Bounds on the lowest ²A₁ and ⁴B₂ levels of LiH₄⁴⁺ (trigonal bipyramid, R = 1.5 bohr)

Three electrons move in the continuum around fixed nuclei: H(1) and H(2) are the poles of a trigonal bipyramid with every edge R, and Li, H(3) and H(4) go round its equator, where R = 1.5. In atomic units Ĥ = h₁ + h₂ + h₃ + 1/r₁₂ + 1/r₁₃ + 1/r₂₃, with h = −∇²/2 − 1/r_H(1) − 1/r_H(2) − 3/r_Li − 1/r_H(3) − 1/r_H(4). Energies omit the nuclear repulsion, 5·1/1.5 + 4·3/1.5 + 1/2.449 ≈ 11.742. The point group is C2v, with H(1) at (0, 1.22, −0.25), Li at (0, 0, 0.62) and H(3) at (0.75, 0, −0.68) and the others placed by symmetry. In each of the sectors ²A₁ (totally symmetric) and ⁴B₂ (transforming like y), the levels are E₀ ≤ E₁ ≤ …, with each multiplet counted once. Enclose E₀.

Bounds are rounded outwards (lower ones and ρ down, upper ones up). Percentage gaps come from the printed numbers.

The simplest bound unites the centres. With the hydrogen-like g_A = −∇²/2 − 7/r_A, h = (1/7)g_H(1) + (1/7)g_H(2) + (3/7)g_Li + (1/7)g_H(3) + (1/7)g_H(4), so dropping the repulsion and filling each g's shells gives at least −55.125 for doublets (1s² 2s) and −36.75 for quartets (1s 2s 2p). The states of h below −1.14 are counted by the eigenvalues above 1 of its Birman–Schwinger kernel. Expanding that in 1925 Sturmians, with a bound on the rest, shows that eigenvalue number 30 is at most 0.957, so there are only 29: 12×a₁ + 7×b₂ + 7×b₁ + 3×a₂. Gaussian orbitals |i⟩ approximate those, and 3×a₁ + b₂ + b₁ more allow for correlation. Bounds on their residuals prove h ≥ Σ eᵢ|i⟩⟨i| − 1.14(1 − P), where P projects on all 34. These are the main ones used below, with their radius about the centre of charge, their mean inverse distance from each kind of centre (which shows where they sit) and their e:

orbital | √⟨r²⟩ | ⟨1/r_H(1)⟩ | ⟨1/r_Li⟩ | ⟨1/r_H(3)⟩ | e
1a₁ | 0.801 | 0.69 | 2.94 | 0.70 | −7.219
2a₁ | 1.16 | 0.80 | 1.01 | 1.07 | −4.540
1b₂ | 1.35 | 0.97 | 0.83 | 0.68 | −3.955
1b₁ | 1.33 | 0.63 | 0.83 | 0.94 | −3.740
3a₁ | 1.8 | 0.70 | 0.83 | 0.57 | −3.047
4a₁ | 1.8 | 0.67 | 0.71 | 0.68 | −2.718
2b₂ | 1.8 | 0.65 | 0.73 | 0.57 | −2.535
5a₁ | 1.9 | 0.59 | 0.68 | 0.65 | −2.467
1a₂ | 2.0 | 0.58 | 0.57 | 0.57 | −2.330

Without repulsion a configuration has its bare energy, the sum of its e. Bazley's projection restores part of the repulsion: by Cauchy–Schwarz, 1/r₁₂ is at least the operator that is (Q r₁₂ Q)⁻¹ on a set Q of orbital pairs and 0 elsewhere. One use of it is to split Ĥ into pairs, as half the sum of hᵢ + hⱼ + 2/rᵢⱼ. Each term is then above −10.364 (³A₁) as a triplet and −11.575 (¹A₁) as a singlet. That gives (3/4)(−10.364 − 11.575) ≥ −16.455 for doublets, which have on average 3/2 pairs of each kind, and (3/2)(−10.364) ≥ −15.546 for quartets, whose three pairs are all triplets. With the three projected repulsions kept together, a state with an electron outside P is only known to lie above the other two electrons' bound plus that electron's −1.14. That is a ceiling on the bounds, at −12.909 − 1.14 = −14.049 for doublets and −11.043 − 1.14 = −12.183 for quartets. With all pairs in Q, the sectors with the lowest bounds are:

sector | lowest configuration | bare | configurations | E₀ ≥
²A₁ | (1a₁)² 2a₁ | −7.219 − 7.219 − 4.540 = −18.978 | 3559 | −15.971
²B₂ | (1a₁)² 1b₂ | −7.219 − 7.219 − 3.955 = −18.393 | 3272 | −15.467
²B₁ | (1a₁)² 1b₁ | −7.219 − 7.219 − 3.740 = −18.178 | 3272 | −15.267
²A₂ | (1a₁)² 1a₂ | −7.219 − 7.219 − 2.330 = −16.768 | 2987 | −14.240
⁴B₂ | 1a₁ 2a₁ 1b₂ | −7.219 − 4.540 − 3.955 = −15.714 | 1504 | −13.723
⁴B₁ | 1a₁ 2a₁ 1b₁ | −7.219 − 4.540 − 3.740 = −15.499 | 1504 | −13.500
⁴A₁ | 1a₁ 2a₁ 3a₁ | −7.219 − 4.540 − 3.047 = −14.806 | 1532 | −12.958
⁴A₂ | 1a₁ 1b₂ 1b₁ | −7.219 − 3.955 − 3.740 = −14.914 | 1444 | −12.935

The next bare energies in ²A₁ are (1a₁)² 3a₁ at −17.485, (1a₁)² 4a₁ at −17.156 and (1a₁)² 5a₁ at −16.905. The next bare energies in ⁴B₂ are 1a₁ 2a₁ 2b₂ at −14.294, 1a₁ 1b₂ 3a₁ at −14.221 and 1a₁ 1b₂ 4a₁ at −13.892. With Q limited to pairs of the lowest orbitals (49 s in all), the ceiling and the first two levels' bounds are:

orbitals | ²A₁ ceiling | E₀ ≥ | E₁ ≥ | ⁴B₂ ceiling | E₀ ≥ | E₁ ≥
2 | −14.205 | −16.221 | −16.113 | −12.315 | −15.055 | −14.223
3 | −14.202 | −16.217 | −16.110 | −12.239 | −13.845 | −13.635
4 | −14.200 | −16.212 | −16.108 | −12.239 | −13.845 | −13.635
6 | −14.175 | −16.174 | −15.503 | −12.225 | −13.822 | −13.621
9 | −14.163 | −16.142 | −15.207 | −12.214 | −13.794 | −13.080
13 | −14.155 | −16.122 | −14.867 | −12.209 | −13.770 | −12.694
29 | −14.139 | −16.094 | −14.837 | −12.201 | −13.752 | −12.526
31 | −14.116 | −16.058 | −14.799 | −12.191 | −13.740 | −12.516
34 | −14.049 | −15.971 | −14.726 | −12.183 | −13.723 | −12.495

For a normalized ψ of K symmetrized correlated Gaussians, λ = ⟨Ĥ⟩ is an upper bound and r = (Ĥ − λ)ψ is the residual. If λ < ρ ≤ E₁, then (Ĥ − E₀)(Ĥ − ρ) ≥ 0, which gives Temple's E₀ ≥ λ − ‖r‖²/(ρ − λ). Even with half its kinetic energy, h is certified to stay above −13. So with T the electrons' kinetic energy and any s > 0, Ĥ + c ≥ (T + s)/2 for c = 39 + s/2. Dividing the product by Ĥ + c discounts the residual's short wavelengths, and gives the weighted bound E₀ ≥ λ − μ(ρ + c)/(ρ − λ) for a certified μ ≥ 2⟨r|(T + s)⁻¹|r⟩. Both norms are rounded up far enough to cover the rounding of λ.

²A₁ has ρ = −14.726, s = 10 and c = 44:

K | λ | ‖r‖² | μ | Temple's bound | weighted bound | seconds
2 | −14.715 | 37.1 | 1.16 | no bound | no bound | 0.2
4 | −15.456 | 35.9 | 0.480 | −64.7 | −34.705 | 0.6
8 | −15.674 | 29.1 | 0.181 | −46.4 | −21.264 | 1.9
16 | −15.739 | 19.4 | 0.0750 | −34.9 | −17.907 | 5.8
32 | −15.769 | 11.9 | 0.0232 | −27.2 | −16.421 | 20
64 | −15.779 | 5.36 | 0.00624 | −20.87 | −15.953 | 71
128 | −15.7821 | 3.02 | 0.00145 | −18.65 | −15.8223 | 300

In the last row ρ − λ = 1.0561, so the weighted bound subtracts 0.00145·29.274/1.0561 ≤ 0.0402.

⁴B₂ has ρ = −12.495, s = 10 and c = 44:

K | λ | ‖r‖² | μ | Temple's bound | weighted bound | seconds
1 | −12.818 | 27.3 | 1.02 | −97.4 | −112.308 | 0.2
2 | −13.366 | 26.4 | 0.390 | −43.7 | −27.473 | 0.4
4 | −13.526 | 19.3 | 0.166 | −32.3 | −18.599 | 0.9
8 | −13.619 | 13.0 | 0.0783 | −25.2 | −15.814 | 2.5
16 | −13.655 | 9.79 | 0.0336 | −22.10 | −14.568 | 7.0
32 | −13.669 | 4.85 | 0.0114 | −17.81 | −13.975 | 23
64 | −13.6746 | 3.13 | 0.00340 | −16.33 | −13.7655 | 82

In the last row ρ − λ = 1.1796, so the weighted bound subtracts 0.00340·31.505/1.1796 ≤ 0.0909.

Here are the lower bounds together. In brackets is each one's gap to the best upper bound, relative to the ionization energy (the ion's ground energy, from a separate trial function, less this level's upper bound: −12.769 + 15.782 = 3.013 for ²A₁) and the mean electron repulsion (1.923 for ⁴B₂).

method | ²A₁ | ⁴B₂
united centres | −55.125 (1306%) | −36.75 (1200%)
bare | −18.978 (106%) | −15.714 (106%)
pairs | −16.455 (22%) | −15.546 (97%)
Bazley, 34 orbitals | −15.971 (6.3%) | −13.723 (2.5%)
Temple | −18.65 (95%) | −16.33 (138%)
weighted | −15.8223 (1.3%) | −13.7655 (4.7%)
E₀ ∈ | [−15.8223, −15.7821] | [−13.723, −13.6746]

⁴B₂ − ²A₁ is in [2.0591, 2.1477], and the first row whose bound on ⁴B₂ proves that order is "bare". Adding at least 11.741 for the centres puts ²A₁ above −4.082, at least 3.640 above separated ground-state Li⁺ + H + H⁺ + H⁺ + H⁺ (at most −(3 − 5/16)² − 1/2 ≤ −7.722, by a screened 1s² trial function). Adding at least 11.741 for the centres puts ⁴B₂ above −1.982, at least 3.518 above separated ground-state Li²⁺ + H + H + H⁺ + H⁺ (−9/2 − 1/2 − 1/2 = −5.5). The lowest doublet is ²A₁, as the same methods give ²B₂ ≥ −15.467, ²B₁ ≥ −15.267 and ²A₂ ≥ −14.240. The lowest quartet is ⁴B₂, as the same methods give ⁴B₁ ≥ −13.500, ⁴A₁ ≥ −12.958 and ⁴A₂ ≥ −12.935. The last trial functions have these means, which are not bounds (Σ runs over the electrons or their pairs, and equivalent centres are averaged):

state | kinetic energy | r₁₂ | Σ1/rᵢⱼ | Σ1/r_H(1) | Σ1/r_Li | Σ1/r_H(3)
²A₁ | 8.771 | 1.42 | 2.925 | 2.145 | 6.101 | 2.443
⁴B₂ | 7.649 | 1.79 | 1.923 | 2.431 | 4.549 | 2.369